Blume–Capel model on the pyrochlore lattice, with J₁, J₃, h and D

The infinite pyrochlore lattice has sites (0,0,0), (1,1,0), (1,0,1), (0,1,1), repeated with periods (2,2,0), (2,0,2) and (0,2,2), with metric R² = x² + y² + z². Each site has a spin S = 0 or ±1, and H = Σ J SᵢSⱼ + Σ D Sᵢ² − Σ h Sᵢ, counting each pair once, with couplings labelled by symmetry class.

class | R² | example | pairs per site
1 | 2 | (0,0,0) to (1,1,0) | 3
3 | 8 | (0,0,0) to (−2,2,0), no site at its midpoint | 3

Bound the ground-state energy per site, E₀, for (J₁, J₃, h, D) = (5, 2, 39, 6), (4, −1, 15, 7), (3, 1, 22, 5), (4, 1, 2, −1), (3, 1, 6, 1), (3, 1, 8, 1) and (−3, 2, 3, 4).

With spatial averages M = ⟨S⟩, Q = ⟨S²⟩ and C = ⟨SᵢSⱼ⟩, the energy per site is E = 3J₁C₁ + 3J₃C₃ − hM + DQ. An inequality that holds in every state of a small cluster can be averaged over all the cluster's symmetry images. That makes it a linear constraint on these moments in any configuration, periodic or not. Below, a, b, c, … are the values on a cluster's sites, in order, and brackets give the classes of their pairs. Each step adds a constraint that the last optimum violates, and minimizes E again. The steps were picked from a wider search, with the final certificate known.

For (5, 2, 39, 6), E = −39M + 6Q + 15C₁ + 6C₃. Term by term, E ≥ −60 at the moments (M, Q, C₁, C₃) = (1, 0, −1, −1).
On the site a (0,0,0), the integer N = a has ⟨N⟩ = M and ⟨N²⟩ = Q, so N(N−1) ≥ 0 gives L₁ = −M + Q ≥ 0. It was −1 at the last optimum; now linear programming gives E ≥ −54 at (1, 1, −1, −1).
On (0,0,0), (1,1,0) [in class 1], (a+b−1)(a+b−2) ≥ 0 gives L₂ = 1 − 3M + Q + C₁ ≥ 0. It was −2; now E ≥ −28 at (1/3, 1, −1, −1).
On the sites of L₂, (a+b)(a+b−1) ≥ 0 gives L₃ = −M + Q + C₁ ≥ 0. It was −1/3; now E ≥ −27 at (1/2, 1, −1/2, −1).
On (0,0,0), (−2,2,0) [in class 3], (a+b−1)(a+b−2) ≥ 0 gives L₄ = 1 − 3M + Q + C₃ ≥ 0. It was −1/2; now E ≥ −24 at (1/2, 1, −1/2, −1/2).
On the sites of L₂, −a − b + ab ≥ −1 in all 3² states, so L₅ = 1 − 2M + C₁ ≥ 0. It was −1/2; now E ≥ −75/4 at (1/4, 3/4, −1/2, −1).
On the sites of L₄, −a − b + ab ≥ −1 in all 3² states, so L₆ = 1 − 2M + C₃ ≥ 0. It was −1/2; now E ≥ −33/2 at (1/2, 1/2, 0, 0).
On the regular tetrahedron a (0,0,0), b (1,1,0), c (1,0,1), d (0,1,1) [all pairs in class 1], N = a+b+c+d has ⟨N⟩ = 4M and ⟨N²⟩ = 4Q + 12C₁, so (N−2)(N−3) ≥ 0 gives L₇ = 3 − 10M + 2Q + 6C₁ ≥ 0. It was −1; now E ≥ −57/4 at (3/4, 3/4, 1/2, 1/2).
The certificate is E + 57/4 = (3/2)L₁ + (3/2)L₅ + 6L₆ + (9/4)L₇, in which no term is negative. From above, a search of periodic cells suggests S = 0 at (0,0,0), (2,3,1), (3,1,2), (1,2,3); otherwise S = +1, with periods (4,0,0), (0,4,0), (0,0,4) (16-site cell). Per cell SᵢSⱼ sums to 24 over 48 and 24 over 48 pairs, which matches the optimum, so E₀ = −57/4.
Relative to the ordering energy (a uniformly random configuration’s energy minus this one’s), 4 + 57/4 = 73/4, the gap went 251%, 218%, 75%, 70%, 53%, 25%, 12%, 0, and dropping one constraint reopens it to 16% (L₆) or 12% (L₇). Dropping just L₁ or L₅ costs nothing. For general couplings the multipliers are (h + D − 6J₁ − 6J₃)/2 on L₁, (3h − 12J₁ − 18J₃ − 3D)/2 on L₅, 3J₃ on L₆ and (6J₁ + 6J₃ − h + D)/4 on L₇. Varying h alone, the proof holds for 38 ≤ h ≤ 48. Above 48 the structure is beaten by S = +1 everywhere, with moments (1, 1, 1, 1).

For (4, −1, 15, 7), E = −15M + 7Q + 12C₁ − 3C₃. With L₁ to L₇, E ≥ −7 at (−1/8, 7/8, −1, 1).
On the sites of L₇, N = a+b+c+d has ⟨N⟩ = 4M and ⟨N²⟩ = 4Q + 12C₁, so (N−1)(N−2) ≥ 0 gives L₈ = 1 − 6M + 2Q + 6C₁ ≥ 0. It was −5/2; now E ≥ −5 at (1/2, 1/2, 1/6, 1).
On the sites of L₄, (a−b)(a−b−1) ≥ 0 gives L₉ = Q − C₃ ≥ 0. It was −1/2; now E ≥ −7/2 at (1/2, 1/2, 1/6, 1/2).
The certificate is E + 7/2 = (3/4)L₇ + (5/4)L₈ + 3L₉. Take S = −1 where x − y + z ≡ 2 mod 4; otherwise S = +1 (4-site cell). Per cell SᵢSⱼ sums to 0 over 12 and 12 over 12 pairs, and the moments are (1/2, 1, 0, 1), so E₀ = −7/2.
Relative to the ordering energy, 14/3 + 7/2 = 49/6, the gap went 43%, 18%, 0, and dropping one constraint reopens it to 4.6% (L₇), 38% (L₈) or 18% (L₉).

For (3, 1, 22, 5), E = −22M + 5Q + 9C₁ + 3C₃. With L₁ to L₉, E ≥ −7 at (1/2, 1/2, 1/6, 0).
On (0,0,0), (−2,2,0), (−2,0,2) [all pairs in class 3], (a+b+c−1)(a+b+c−2) ≥ 0 gives L₁₀ = 2 − 9M + 3Q + 6C₃ ≥ 0. It was −1; now E ≥ −41/6 at (2/3, 2/3, 7/18, 1/3).
The certificate is E + 41/6 = (3/2)L₁ + 2L₆ + (3/2)L₇ + (1/6)L₁₀. Take S = 0 at (0,0,0), (−3,1,0), (5,1,0), (2,2,0), (0,−3,1), (0,1,1), (3,2,1), (0,5,1), (1,3,2), (−1,0,3), (3,0,3), (0,0,4); otherwise S = +1, with periods (2,2,4), (−2,4,2), (4,4,−4) (36-site cell). Per cell SᵢSⱼ sums to 42 over 108 and 36 over 108 pairs, which matches the optimum, so E₀ = −41/6.
Relative to the ordering energy, 10/3 + 41/6 = 61/6, the gap went 1.6%, 0, and dropping one constraint reopens it to 0.41% (L₆), 6.6% (L₇) or 1.6% (L₁₀). Dropping just L₁ costs nothing. For general couplings the multipliers are (h + D − 6J₁ − 6J₃)/2 on L₁, h − 4J₁ − 3J₃ − D on L₆, J₁/2 on L₇ and (4J₁ + 6J₃ − h + D)/6 on L₁₀. Varying h alone, the proof holds for 20 ≤ h ≤ 23. Below 20 the structure is beaten by S = +1 where 2x + y ≡ 0, 3 mod 4; otherwise S = 0 (8-site cell), with moments (1/2, 1/2, 1/6, 1/6). Above 23 it is beaten by S = 0 at (0,0,0), (2,3,1), (3,1,2), (1,2,3); otherwise S = +1, with periods (4,0,0), (0,4,0), (0,0,4) (16-site cell), with moments (3/4, 3/4, 1/2, 1/2).

For (4, 1, 2, −1), E = −2M − Q + 12C₁ + 3C₃. With L₁ to L₁₀, E ≥ −15 at (−1/2, 1, −1, −1).
On (0,0,0), (1,1,0), (1,0,1) [all pairs in class 1], ab + ac + bc ≥ −1 in all 3³ states, so L₁₁ = 1 + 3C₁ ≥ 0. It was −2; now E ≥ −70/9 at (−1/9, 1, −1/3, −1).
On the sites of L₁₀, ab + ac + bc ≥ −1 in all 3³ states, so L₁₂ = 1 + 3C₃ ≥ 0. It was −2; now E ≥ −19/3 at (1/6, 1, −1/3, −1/3).
On the sites of L₇, N = a+b+c+d has ⟨N⟩ = 4M and ⟨N²⟩ = 4Q + 12C₁, so N(N−1) ≥ 0 gives L₁₃ = −M + Q + 3C₁ ≥ 0. It was −1/6; now E ≥ −6 at (0, 1, −1/3, −1/3).
The certificate is E + 6 = 2L₁₁ + L₁₂ + 2L₁₃ + 3(1 − Q). Take S = −1 where 2x + y ≡ 0, 3 mod 4; otherwise S = +1 (8-site cell). Per cell SᵢSⱼ sums to −8 over 24 and −8 over 24 pairs, which matches the optimum, so E₀ = −6.
Relative to the ordering energy, −2/3 + 6 = 16/3, the gap went 169%, 33%, 6.3%, 0, and dropping one constraint reopens it to 38% (L₁₁), 33% (L₁₂) or 6.3% (L₁₃). The simpler choice of S = −1 where z ≡ 0 mod 2; otherwise S = +1 (4-site cell) has moments (0, 1, −1/3, 1), so the certificate's nonzero term is L₁₂ = 4, and it lies 4 above the lower bound.

For (3, 1, 6, 1), E = −6M + Q + 9C₁ + 3C₃. With L₁ to L₁₃, E ≥ −15/4 at (1/4, 1, −1/4, −1/3).
On the regular tetrahedron a (0,0,0), b (1,1,0), c (1,0,1), d (0,1,1), add these lines, whose means follow the arrows:
  −(a + b + c + d) → −4M
  ab + ac + ad + bc + bd + cd → 6C₁
Over 3⁴ states the least sum is −2, so L₁₄ = 1 − 2M + 3C₁ ≥ 0. It was −1/4; now E ≥ −13/4 at (1/4, 3/4, −1/6, −1/3).
On the sites of L₁₀, (a+b+c)(a+b+c−1) ≥ 0 gives L₁₅ = −M + Q + 2C₃ ≥ 0. It was −1/6; now E ≥ −19/6 at (1/6, 5/6, −2/9, −1/3).
The certificate is E + 19/6 = (2/3)L₁₂ + (1/2)L₁₃ + (5/2)L₁₄ + (1/2)L₁₅. Take S = 0 at (0,0,0), (0,−3,1), (3,2,1), (0,5,1), (3,0,3), (0,0,4); S = −1 at (0,−4,0), (4,0,0), (1,5,0), (−3,0,1), (1,0,1), (5,0,1), (2,3,1), (3,1,2), (0,2,2), (0,−1,3), (0,3,3), (1,1,4); otherwise S = +1, with periods (2,2,4), (−2,4,2), (4,4,−4) (36-site cell). Per cell SᵢSⱼ sums to −24 over 108 and −36 over 108 pairs, which matches the optimum, so E₀ = −19/6.
Relative to the ordering energy, 2/3 + 19/6 = 23/6, the gap went 15%, 2.2%, 0, and dropping one constraint reopens it to 8.7% (L₁₂), 4.3% (L₁₃), 15% (L₁₄) or 2.2% (L₁₅). As M = 1/6 + (1/3)L₁₂ + (1/2)L₁₃ − (1/2)L₁₄ − (1/2)L₁₅, any configuration within ε of E₀ has 1/6 − ε ≤ M ≤ 1/6 + ε.

For (3, 1, 8, 1), E = −8M + Q + 9C₁ + 3C₃. With L₁ to L₁₅, E ≥ −11/3 at (1/3, 1, −1/9, −1/3).
The certificate is E + 11/3 = (1/2)L₆ + (1/6)L₁₂ + 3L₁₄ + L₁₅. Take S = −1 at (0,0,0), (−3,1,0), (5,1,0), (2,2,0), (0,−3,1), (0,1,1), (3,2,1), (0,5,1), (1,3,2), (−1,0,3), (3,0,3), (0,0,4); otherwise S = +1, with periods (2,2,4), (−2,4,2), (4,4,−4) (36-site cell). Per cell SᵢSⱼ sums to −12 over 108 and −36 over 108 pairs, which matches the optimum, so E₀ = −11/3.
Relative to the ordering energy, 2/3 + 11/3 = 13/3, dropping one constraint reopens the gap to 13% (L₁₄) or 1.9% (L₁₅). Dropping just L₆ or L₁₂ costs nothing. As M = 1/3 − (1/2)L₆ + (1/6)L₁₂, any configuration within ε of E₀ has 1/3 − ε ≤ M ≤ 1/3 + ε.

For (−3, 2, 3, 4), E = −3M + 4Q − 9C₁ + 6C₃. With L₁ to L₁₅, E ≥ −9 at (0, 0, 1, 0).
On a (1,1,0), b (2,2,0), c (1,0,1), d (0,1,1), e (2,0,2), f (0,2,2), add:
  a + c + d − 6(b + e + f) → −15M
  3(b² + e² + f²) → 9Q
  −2(ac + ad + cd) − 3(ab + ce + df) → −15C₁
  6(be + bf + ef) → 18C₃
Over 3⁶ states the least sum is −9, so L₁₆ = 3 − 5M + 3Q − 5C₁ + 6C₃ ≥ 0. It was −2; now E ≥ −43/5 at (−4/5, 0, 1, −1/3).
On the sites of L₄, (a+b)(a+b+1) ≥ 0 gives L₁₇ = M + Q + C₃ ≥ 0. It was −17/15; now E ≥ −139/19 at (−4/19, 2/19, 1, 2/19).
On a (3,0,−1), b (3,−1,0), c (4,0,0), d (1,1,0), e (2,2,0), f (1,0,1), g (3,2,1), k (2,0,2), l (3,1,2), add:
  2(d² + e² + f² + g² + k² + l²) → 12Q
  −2(ab + ac + bc) − 9(de + fk + gl) − 11(df + eg + kl) → −66C₁
  4(dl + ek + fg) + 2(af + ag + bd + bl + ce + ck) → 24C₃
  2(dg + dk + ef + el + fl + gk) − 2(ad + ae + bf + bk + cg + cl) → 0, in a further class 2, with R² = 6
Over 3⁹ states the least sum is −30, so L₁₈ = 5 + 2Q − 11C₁ + 4C₃ ≥ 0. It was −102/19; now E ≥ −17/4 at (1/4, 1/4, 1/2, 0).
On a cluster of 8 sites, optimized weights (not listed), checked on all 3⁸ states, give L₁₉ = 5 − 13M + 17Q − 21C₁ + 18C₃ ≥ 0. It was −9/2; now E ≥ −59/16 at (1/4, 13/16, 1/2, −9/32).
The certificate is E + 59/16 = (31/128)L₁₅ + (29/128)L₁₆ + (61/128)L₁₈ + (1/8)L₁₉. Take S = 0 where x + y − z ≡ 2, 6 mod 8; S = −1 for 0; otherwise S = +1 (8-site cell). Per cell SᵢSⱼ sums to 12 over 24 and −6 over 24 pairs, and the moments are (0, 3/4, 1/2, −1/4), so −59/16 ≤ E₀ ≤ −3. The gap, (31/128)·(1/4) + (29/128)·(5/4) + (1/8)·(11/4) = 11/16, comes from L₁₅ = 1/4, L₁₆ = 5/4 and L₁₉ = 11/4. The search did not close it.
Relative to the ordering energy, 8/3 + 3 = 17/3, the gap went 106%, 99%, 76%, 22%, 12%, and dropping one constraint widens it to 13% (L₁₆), 50% (L₁₈) or 22% (L₁₉). Dropping another loses only 0.27% (L₁₅) of that energy. The simpler choice of S = +1 everywhere has moments (1, 1, 1, 1), so the certificate's nonzero terms are L₁₅ = 2, L₁₆ = 2 and L₁₉ = 6, and it lies (31/128)·2 + (29/128)·2 + (1/8)·6 = 27/16 above the lower bound.

The searches whose results were kept took 2 s.